Moment hierarchy for the spin-3/2 Heisenberg model on the hyperoctagon lattice

Spins 3/2 sit on the infinite hyperoctagon lattice (the cubic three-coordinated net (10,3)-a). Its 3D cell has four sites (A1 to A4), and A3(0,1,0) is A3 shifted by (0,1,0) cells. Each cell's six bonds are equivalent, with J = 1: A1–A2, A1–A3(0,1,0), A1–A4(0,0,−1), A2–A3, A2–A4, A3–A4(1,0,0).
H = Σ J Sᵢ·Sⱼ counts each bond once, with ħ = 1. Bound the ground-state energy per site, e.

Bounds and proved ranges are rounded outwards (lower ends down, upper ends up), and a tiny safety margin can shift even round values. Gaps and percentages come from the printed numbers.

Let c be the mean of ⟨S·S⟩ over the bonds. Then e = 1.5 c. Squares give a first bound. Their four-spin terms cancel by S×S = iS, and an unbonded pair is given its extreme S·S.
Let S be A1's spin, and L the sum over A2, A3(0,1,0), A4(0,0,−1). For U = −5.5 S − 1.5 L + iS×L and V = 8.3 + S·L,
  0 ≤ U†·U + V² = 182.3275 + 40.1 S·L + 6L².
On average S·L = 3c and L² ≤ 24.75, so 120.3 c ≥ −330.8275.
Multiplying by 0.01247 gives e ≥ −4.12542 + R, with the remainder R = −0.00015 c (rounded away from zero). Since c ≤ 9/4, R ≥ −0.00034. So e ≥ −4.1258.

Any state bounds e from above. These repeat a unit along the given cell vectors, perhaps with commuting or disjoint gates on top, so that interval arithmetic can evaluate them on the infinite lattice.
optimized unit | repeated by | e ≤
eight unentangled spins | (1,1,0) (1,0,1) (0,1,1) | −3.375 + 10⁻⁶
eight spins with 12 commuting gates exp(−iθSᶻSᶻ), one a bond, in local axes | (1,1,0) (1,0,1) (0,1,1) | −3.7700
one 8-site cluster | (1,1,0) (1,0,1) (0,1,1) | −3.6337
two 8-site clusters joined by seven 2-site gates | (1,1,2) (1,−1,0) (0,1,−1) | −3.7757

The matrix ⟨P†Q⟩ over any list of operators is positive semidefinite in every state. A ground state averaged over symmetries keeps its energy, so entries can be equated under translations and 24 point operations, and many vanish or coincide by spin symmetries and time reversal. Optimizing over the remaining entries, or moments, is a semidefinite program, whose dual certificate is verified in interval arithmetic. The list is centred on A1, with 1 included, and reach is the sum of an operator's sites' distances from the centre, in bonds. For example, with A1, A2, A3(0,1,0) as sites 0 to 2, the matrix's real part, summed over components, includes
P \ Q | S₀ | S₁ | S₂ | iS₀×S₁ | iS₀×S₂
S₀ | 15/4 | c | c | −c | −c
S₁ | c | 15/4 | ⟨S₁·S₂⟩ | c | 0
S₂ | c | ⟨S₁·S₂⟩ | 15/4 | 0 | c
iS₀×S₁ | −c | c | 0 | 225/16 − c − ⟨(S₀·S₁)²⟩ | (15/4)⟨S₁·S₂⟩ − Re⟨(S₀·S₁)(S₀·S₂)⟩
iS₀×S₂ | −c | 0 | c | (15/4)⟨S₁·S₂⟩ − Re⟨(S₀·S₁)(S₀·S₂)⟩ | 225/16 − c − ⟨(S₀·S₂)²⟩

rung | operators added (how many) | moments | e ≥ | relative gap to −3.7757 | seconds
1 | Sᵢ to reach 1 (4) | 2 | −5.6251 | 49% | <0.1
2 | Sᵢ to reach 6 (129) | 104 | −5.6251 | 49% | 0.2
3 | Sᵢ·Sⱼ on bonds to reach 13 (237) | 361 | −5.6251 | 49% | 1
4 | Sᵢ×Sⱼ on bonds to reach 9 (93) | 549 | −3.9365 | 4.3% | 2
5 | rank-2 SᵢSⱼ on bonds to reach 9 (93) | 549 | −3.9365 | 4.3% | 2
6 | products of spins two steps apart to reach 4 (72) | 1068 | −3.9138 | 3.7% | 5
7 | three-spin products to reach 3 (36) | 1343 | −3.8864 | 2.9% | 8
8 | Sᵢ to reach 7 (198); Sᵢ×Sⱼ on bonds to reach 11 (150); rank-2 SᵢSⱼ on bonds to reach 13 (237); products of spins two steps apart to reach 6 (162); three-spin products to reach 8 (120) | 3235 | −3.8806 | 2.8% | 43
Rank 2 is the symmetric traceless part of the tensor product, and pairs two steps apart get all three products. Three-spin products live on connected triples, as Sᵢ(Sⱼ·Sₖ) and Sᵢ·(Sⱼ×Sₖ). The levels of a three-arm star require 3c ≥ −8.25, but rungs 1, 2 and 3 have −11.250, −11.250 and −11.250. Rung 4 has −7.873.

Starting from rung 7's −3.8864, each group of operators is either dropped or extended by one shell, and the extensions' gains were used to choose rung 8:
operators | e ≥ if dropped | next reach (how many) | moments | e ≥ if extended
Sᵢ | −3.9631 | 7 (198) | 1522 | −3.8853
Sᵢ·Sⱼ on bonds | −3.8992 | not run | – | –
Sᵢ×Sⱼ on bonds | −3.9512 | 11 (150) | 1592 | −3.8846
rank-2 SᵢSⱼ on bonds | −3.8864 | 11 (150) | 1592 | −3.8864
products of spins two steps apart | −3.9006 | 6 (162) | 1741 | −3.8846
three-spin products | −3.9138 | 5 (48) | 1418 | −3.8859
Dropping Sᵢ costs most, 0.0767 or 69% of that rung's gap.

Rung 8 raises the −4.1258 worked out above to −3.8806, with a separate certificate that isn't printed. So −3.8806 ≤ e ≤ −3.7757, which is 0.4007 to 0.5056 below the unentangled state's −3.375. Quantum Monte Carlo on 864 sites at temperature 1/20 gives an uncertified −3.8534 ± 0.0007, 26% of the way from the lower bound to the upper. Minimizing and maximizing a mean under rung 7 and e ≤ −3.7757 bounds it too.
symmetry-averaged mean | rung 8, uncertified | proved range
S·S on A1–A3 (2 steps) | 1.974 | 1.583 to 2.192
S·S on A1–A3(−1,0,0) (3 steps) | −1.871 | −2.270 to −1.221
S·S on A1–A1(0,1,0) (3 steps) | −1.870 | −2.273 to −1.214
S·S on A1–A2(1,0,0) (4 steps) | 1.821 | 1.087 to 2.187
S·S on A1–A1(1,1,0) (4 steps) | 1.817 | 0.972 to 2.214